A lower bound worked in full for H₂PS with P–S at 2.9 Å, (5e, 4o)

The model geometry is Cs, with these bond lengths in Å: P–S 1.98; each P–H 1.43. Angles: H1–P–H2 100°, H1–P–S 110°. From there P–S is set to 2.9 Å, the pieces moving rigidly. H is the Coulomb Hamiltonian of 5 electrons in the 4 natural orbitals of a ²A′ CASSCF/cc-pVDZ solution, with 14 inner orbitals (11 a′, 3 a″) kept full.

Orbitals (Cs labels; main atomic weights):
1 (a″): on S; S 3p 87%, H 1s 9%
2 (a′): σ(P–S); S 3p 55%, P 3p 45%
3 (a′): S 3p
4 (a′): σ*(P–S); P 3p 52%, S 3p 43%

With E_pq = Σ_σ a†_pσ a_qσ, and leaving out the constant energy of the nuclei and inner orbitals, H = Σ h_pq E_pq + ½ Σ (pq|rs)(E_pq E_rs − δ_qr E_ps). The integrals below, rounded to whole millihartrees (mEh), define this finite model, whose lower bounds say nothing about the continuum. Those not related to them by permutation symmetry are zero.
h₁₁ = −1757, h₂₂ = −1588, h₃₃ = −1808, h₄₄ = −1436, h₂₃ = −13, h₂₄ = 315, h₃₄ = −8
(11|11) = 394, (22|22) = 334, (33|33) = 479, (44|44) = 345, (11|22) = 303, (11|33) = 384, (11|44) = 299, (22|33) = 316, (22|44) = 334, (33|44) = 307
(12|12) = 13, (13|13) = 23, (14|14) = 13, (23|23) = 15, (24|24) = 123, (34|34) = 14
(11|23) = 3, (11|24) = −89, (11|34) = 3, (12|14) = −10, (22|23) = 1, (22|24) = −23, (23|24) = −4, (23|33) = 5, (23|34) = −13, (24|33) = −119, (24|34) = −2, (24|44) = −7, (33|34) = 4, (34|44) = 1

Enclose its lowest doublet energy E by a trial state and a certificate short enough to check.

Energy bounds are rounded outwards (lower ones down, upper ones up), and floors on eigenvalues and the certificate's constant are rounded down. Gaps come from the printed energies.

The determinant Φ with occupations |2210⟩ has E₀ = 2h₁₁ + 2h₂₂ + h₃₃ + (11|11) + (22|22) + 4(11|22) + 2(11|33) + 2(22|33) − 2(12|12) − (13|13) − (23|23) = −5222. These orthogonal functions have its spin:
E₄₂²Φ/2, with coupling to Φ (24|24) = 123, lies −2h₂₂ + 2h₄₄ − (22|22) + (44|44) − 4(11|22) + 4(11|44) − 2(22|33) + 2(33|44) + 2(12|12) − 2(14|14) + (23|23) − (34|34) = 282 above it
E₃₂E₄₃Φ, with squared norm 2 and coupling to Φ −h₂₄ − 2(11|24) + (12|14) − (22|24) + 2(23|34) − (24|33) = −31
On Φ and these, H − E₀ has the lower triangle [0; 123, 282; −31, −8, 193]. The coefficients 1, −0.37, 0.1 give E ≤ −5222 − 56.0922/1.1569 ≤ −5270.48. Full CI, which is numerically exact, gives E ≤ −5272.940, so the correlation energy E₀ − E is 50.940 mEh.

On 5 electrons, H is a sum over pairs of K = (h + h′)/4 + v, where h and h′ act on the pair's two electrons and v is their repulsion. A doublet has on average 4 singlet and 6 triplet pairs. Each costs at least K's lowest eigenvalue for its spin (the D condition). The normalized pair 11 has 2×(−1757)/4 + 394 = −484.5, and 12 has (−1757 − 1588)/4 + 303 ± 13. Here are K's blocks, as rounded lower triangles, each with a floor on its eigenvalues that was proved by exact elimination.
Singlet 11, 22, 23, 24, 33, 34, 44: [−484.5; 13.0, −460.0; 0, −3.2, −518.0; −14.1, 78.8, −6.0, −299.0; 23.0, 15.0, 2.5, −18.4, −425.0; 0, −5.7, −53.3, −5.3, 2.8, −490.0; 13.0, 123.0, −2.8, 101.5, 14.0, −1.4, −373.0] ≥ −560.3
Singlet 12, 13, 14: [−520.3; −0.3, −484.3; −20.3, 1.0, −486.3] ≥ −529.8
Triplet 12, 13, 14: [−546.3; −0.3, −530.3; −0.3, 1.0, −512.3] ≥ −546.4
Triplet 23, 24, 34: [−548.0; 2.0, −545.0; 27.3, −1.3, −518.0] ≥ −564.5
So E ≥ −4×560.3 − 6×564.5 = −5628.2, a gap of 697% of the correlation energy.

Holes give the Q condition. The full shell has the Fock elements F₁₁ = −1757 + 394 + 2×303 − 13 + 2×384 − 23 + 2×299 − 13 = 560, F₂₂ = −1588 + 334 + 2×303 − 13 + 2×316 − 15 + 2×334 − 123 = 501, F₃₃ = −1808 + 479 + 2×384 − 23 + 2×316 − 15 + 2×307 − 14 = 633, F₄₄ = −1436 + 345 + 2×299 − 13 + 2×334 − 123 + 2×307 − 14 = 639, F₂₃ = 1, F₂₄ = −108 and F₃₄ = 7, and the energy tr(h + F) = −4256. Its 3 holes have −F for h and the same repulsion, and form 1.5 singlet and 1.5 triplet pairs.
Singlet 11, 22, 23, 24, 33, 34, 44: [−166.0; 13.0, −167.0; 0, 0.7, −236.0; −14.1, 43.8, −7.5, −113.0; 23.0, 15.0, 6.4, −18.4, −154.0; 0, −5.7, −78.0, −2.5, 0.7, −315.0; 13.0, 123.0, −2.8, 66.5, 14.0, −3.5, −294.0] ≥ −374.3
Singlet 12, 13, 14: [−214.5; 2.5, −189.5; −45.0, −0.5, −287.5] ≥ −309.0
Triplet 12, 13, 14: [−240.5; 2.5, −235.5; −25.0, −0.5, −313.5] ≥ −321.3
Triplet 23, 24, 34: [−266.0; 0.5, −359.0; 52.0, 1.5, −343.0] ≥ −369.4
So E ≥ −4256 − 1.5×374.3 − 1.5×369.4 ≥ −5371.6, a gap of 194%.

Subtracting squares first does better. Let γ_pq = ⟨E_pq⟩ and Γ_pq,rs = Σ_στ ⟨a†_pσ a†_qτ a_sτ a_rσ⟩ = Γ_qp,sr = Γ_rs,pq in a real state, so that ⟨H⟩ = Σ h_pq γ_pq + ½ Σ (pr|qs) Γ_pq,rs. ‖B‖² is ⟨B†B⟩ summed over any spin components, and P†_pq = a†_p↑a†_q↓ + a†_q↑a†_p↓ (one term if p = q).
s₁ = ‖P†₂₂ + 0.63P†₂₄ + 0.46P†₄₄‖² = 2.0054 − 1.3969γ₂₂ − 0.6085γ₄₄ − 1.8396γ₂₄ + 0.5Γ₂₂,₂₂ + 0.3969Γ₂₄,₂₄ + 0.3969Γ₂₄,₄₂ + 0.1058Γ₄₄,₄₄ + 1.26Γ₂₂,₂₄ + 0.46Γ₂₂,₄₄ + 0.5796Γ₂₄,₄₄
s₂ = ‖E₂₄ − 0.51E₃₃ + 0.43E₄₂ + 0.35E₁₁‖² = 0.1225γ₁₁ + 0.1849γ₂₂ + 0.2601γ₃₃ + γ₄₄ + 0.1225Γ₁₁,₁₁ − 0.357Γ₁₃,₁₃ + 1.1849Γ₂₄,₄₂ + 0.2601Γ₃₃,₃₃ + 1.001Γ₁₂,₁₄ + 0.86Γ₂₂,₄₄ − 1.4586Γ₂₃,₄₃
s₃ = ‖P†₂₃ − 0.43P†₃₄ − 0.42P†₂₄‖² = 2.7226 − 1.1764γ₂₂ − 1.1849γ₃₃ − 0.3613γ₄₄ − 0.3612γ₂₃ + 0.86γ₂₄ + 0.84γ₃₄ + Γ₂₃,₂₃ + Γ₂₃,₃₂ + 0.1764Γ₂₄,₂₄ + 0.1764Γ₂₄,₄₂ + 0.1849Γ₃₄,₃₄ + 0.1849Γ₃₄,₄₃ − 0.84Γ₂₃,₂₄ − 0.86Γ₂₃,₃₄ − 0.84Γ₂₃,₄₂ − 0.86Γ₂₃,₄₃ + 0.3612Γ₂₄,₃₄ + 0.3612Γ₂₄,₄₃
s₄ = ‖P†₂₄ − 0.53P†₂₂ − 0.22P†₄₄ + 0.19P†₂₃‖² = 2.4015 − 1.317γ₂₂ − 0.0361γ₃₃ − 1.0484γ₄₄ + 0.2014γ₂₃ + 1.5γ₂₄ − 0.38γ₃₄ + 0.14045Γ₂₂,₂₂ + 0.0361Γ₂₃,₂₃ + 0.0361Γ₂₃,₃₂ + Γ₂₄,₂₄ + Γ₂₄,₄₂ + 0.0242Γ₄₄,₄₄ − 0.2014Γ₂₂,₂₃ − 1.06Γ₂₂,₂₄ + 0.1166Γ₂₂,₄₄ + 0.38Γ₂₃,₂₄ + 0.38Γ₂₃,₄₂ − 0.0836Γ₂₃,₄₄ − 0.44Γ₂₄,₄₄
s₅ = ‖P†₁₃‖² = 2 − γ₁₁ − γ₃₃ + Γ₁₃,₁₃ + Γ₁₃,₃₁
s₆ = ‖P†₃₃ + 0.22P†₁₁‖² = 1.0484 − 0.0484γ₁₁ − γ₃₃ + 0.0242Γ₁₁,₁₁ + 0.5Γ₃₃,₃₃ + 0.22Γ₁₁,₃₃
s₇ = ‖P†₁₂ − 0.72P†₁₄‖² = 3.0368 − 1.5184γ₁₁ − γ₂₂ − 0.5184γ₄₄ + 1.44γ₂₄ + Γ₁₂,₁₂ + Γ₁₂,₂₁ + 0.5184Γ₁₄,₁₄ + 0.5184Γ₁₄,₄₁ − 1.44Γ₁₂,₁₄ − 1.44Γ₁₂,₄₁
s₈ = ‖P†₁₁ + 0.37P†₄₄ + 0.3P†₂₂‖² = 1.2269 − γ₁₁ − 0.09γ₂₂ − 0.1369γ₄₄ + 0.5Γ₁₁,₁₁ + 0.045Γ₂₂,₂₂ + 0.06845Γ₄₄,₄₄ + 0.3Γ₁₁,₂₂ + 0.37Γ₁₁,₄₄ + 0.111Γ₂₂,₄₄
s₉ = ‖P†₁₄ + 0.72P†₁₂‖² = 3.0368 − 1.5184γ₁₁ − 0.5184γ₂₂ − γ₄₄ − 1.44γ₂₄ + 0.5184Γ₁₂,₁₂ + 0.5184Γ₁₂,₂₁ + Γ₁₄,₁₄ + Γ₁₄,₄₁ + 1.44Γ₁₂,₁₄ + 1.44Γ₁₂,₄₁

In ⟨H⟩ − 92s₁ − 22s₂ − 21s₃ − 27s₄ − 31.3s₅ − 63.4s₆ − 19s₇ − 40s₈ − 4.7s₉, these coefficients change:
constant: −2.0054×92 − 2.7226×21 − 2.4015×27 − 2×31.3 − 1.0484×63.4 − 3.0368×19 − 1.2269×40 − 3.0368×4.7 ≥ −556.63
γ₁₁: −1757 − 0.1225×22 + 31.3 + 0.0484×63.4 + 1.5184×19 + 40 + 1.5184×4.7 ≈ −1649.34
γ₂₂: −1588 + 1.3969×92 − 0.1849×22 + 1.1764×21 + 1.317×27 + 19 + 0.09×40 + 0.5184×4.7 ≈ −1378.25
γ₃₃: −1808 − 0.2601×22 + 1.1849×21 + 0.0361×27 + 31.3 + 63.4 ≈ −1693.16
γ₄₄: −1436 + 0.6085×92 − 22 + 0.3613×21 + 1.0484×27 + 0.5184×19 + 0.1369×40 + 4.7 ≈ −1346.1
γ₂₃: −26 + 0.3612×21 − 0.2014×27 ≈ −23.85
γ₂₄: 630 + 1.8396×92 − 0.86×21 − 1.5×27 − 1.44×19 + 1.44×4.7 ≈ 720.09
γ₃₄: −16 − 0.84×21 + 0.38×27 = −23.38
Γ₁₁,₁₁: 197 − 0.1225×22 − 0.0242×63.4 − 0.5×40 ≈ 172.77
Γ₁₂,₁₂: 303 − 19 − 0.5184×4.7 ≈ 281.56
Γ₁₂,₂₁: 13 − 19 − 0.5184×4.7 ≈ −8.44
Γ₁₃,₁₃: 384 + 0.357×22 − 31.3 ≈ 360.55
Γ₁₃,₃₁: 23 − 31.3 = −8.3
Γ₁₄,₁₄: 299 − 0.5184×19 − 4.7 ≈ 284.45
Γ₁₄,₄₁: 13 − 0.5184×19 − 4.7 ≈ −1.55
Γ₂₂,₂₂: 167 − 0.5×92 − 0.14045×27 − 0.045×40 ≈ 115.41
Γ₂₃,₂₃: 316 − 21 − 0.0361×27 ≈ 294.03
Γ₂₃,₃₂: 15 − 21 − 0.0361×27 ≈ −6.97
Γ₂₄,₂₄: 334 − 0.3969×92 − 0.1764×21 − 27 ≈ 266.78
Γ₂₄,₄₂: 123 − 0.3969×92 − 1.1849×22 − 0.1764×21 − 27 ≈ 29.71
Γ₃₃,₃₃: 239.5 − 0.2601×22 − 0.5×63.4 ≈ 202.08
Γ₃₄,₃₄: 307 − 0.1849×21 ≈ 303.12
Γ₃₄,₄₃: 14 − 0.1849×21 ≈ 10.12
Γ₄₄,₄₄: 172.5 − 0.1058×92 − 0.0242×27 − 0.06845×40 ≈ 159.38
Γ₁₁,₂₂: 13 − 0.3×40 = 1
Γ₁₁,₃₃: 23 − 0.22×63.4 ≈ 9.05
Γ₁₁,₄₄: 13 − 0.37×40 = −1.8
Γ₁₂,₁₄: −178 − 1.001×22 + 1.44×19 − 1.44×4.7 = −179.43
Γ₁₂,₄₁: −20 + 1.44×19 − 1.44×4.7 ≈ 0.59
Γ₂₂,₂₃: 2 + 0.2014×27 ≈ 7.44
Γ₂₂,₂₄: −46 − 1.26×92 + 1.06×27 = −133.3
Γ₂₂,₄₄: 123 − 0.46×92 − 0.86×22 − 0.1166×27 − 0.111×40 ≈ 54.17
Γ₂₃,₂₄: 0.84×21 − 0.38×27 = 7.38
Γ₂₃,₃₄: −26 + 0.86×21 = −7.94
Γ₂₃,₄₂: −8 + 0.84×21 − 0.38×27 = −0.62
Γ₂₃,₄₃: −238 + 1.4586×22 + 0.86×21 ≈ −187.85
Γ₂₃,₄₄: −4 + 0.0836×27 ≈ −1.74
Γ₂₄,₃₄: −0.3612×21 ≈ −7.59
Γ₂₄,₄₃: −4 − 0.3612×21 ≈ −11.59
Γ₂₄,₄₄: −14 − 0.5796×92 + 0.44×27 ≈ −55.44
Sharing each, unrounded, among its equal moments gives new integrals, and a new K.
Singlet 11, 22, 23, 24, 33, 34, 44: [−479.13; 1.00, −458.31; 0, 1.04, −480.80; −14.14, 33.04, 0.46, −384.59; 9.05, 15.00, 2.85, −18.38, −442.43; 0, −5.66, −7.88, −12.57, 1.52, −446.58; −1.80, 54.17, −1.23, 88.09, 14.00, −2.72, −354.30] ≥ −483.90
Singlet 12, 13, 14: [−483.77; 0.02, −483.37; 0.59, 0.08, −465.96] ≥ −483.80
Triplet 12, 13, 14: [−466.90; 0.02, −466.77; 0.00, 0.08, −462.86] ≥ −466.91
Triplet 23, 24, 34: [−466.85; 1.08, −444.02; −0.06, −0.98, −466.82] ≥ −466.91
So E ≥ −556.63 − 4×483.90 − 6×466.91 = −5293.69, a gap of 41%, and with the short trial state −5293.69 ≤ E ≤ −5270.48.

What each square buys, with the weights optimized afresh each time:
square | E ≥ with those up to it | E ≥ with all but it
s₁ | −5461.4 | −5482
s₂ | −5395.9 | −5359.0
s₃ | −5372.5 | −5338.7
s₄ | −5367.9 | −5339.1
s₅ | −5347.5 | −5324.2
s₆ | −5340.3 | −5347.5
s₇ | −5318.6 | −5330.8
s₈ | −5297.9 | −5318.6
s₉ | −5293.1 | −5297.9

A semidefinite program over all squares of aa, a†a† and a†a (DQG) certifies −5275.60 (a gap of 5.2%, in 0.04 s). Adding T1 and T2′, the sums of two squares of cubic operators whose three-electron terms cancel, gives −5272.941 (within 0.002 mEh).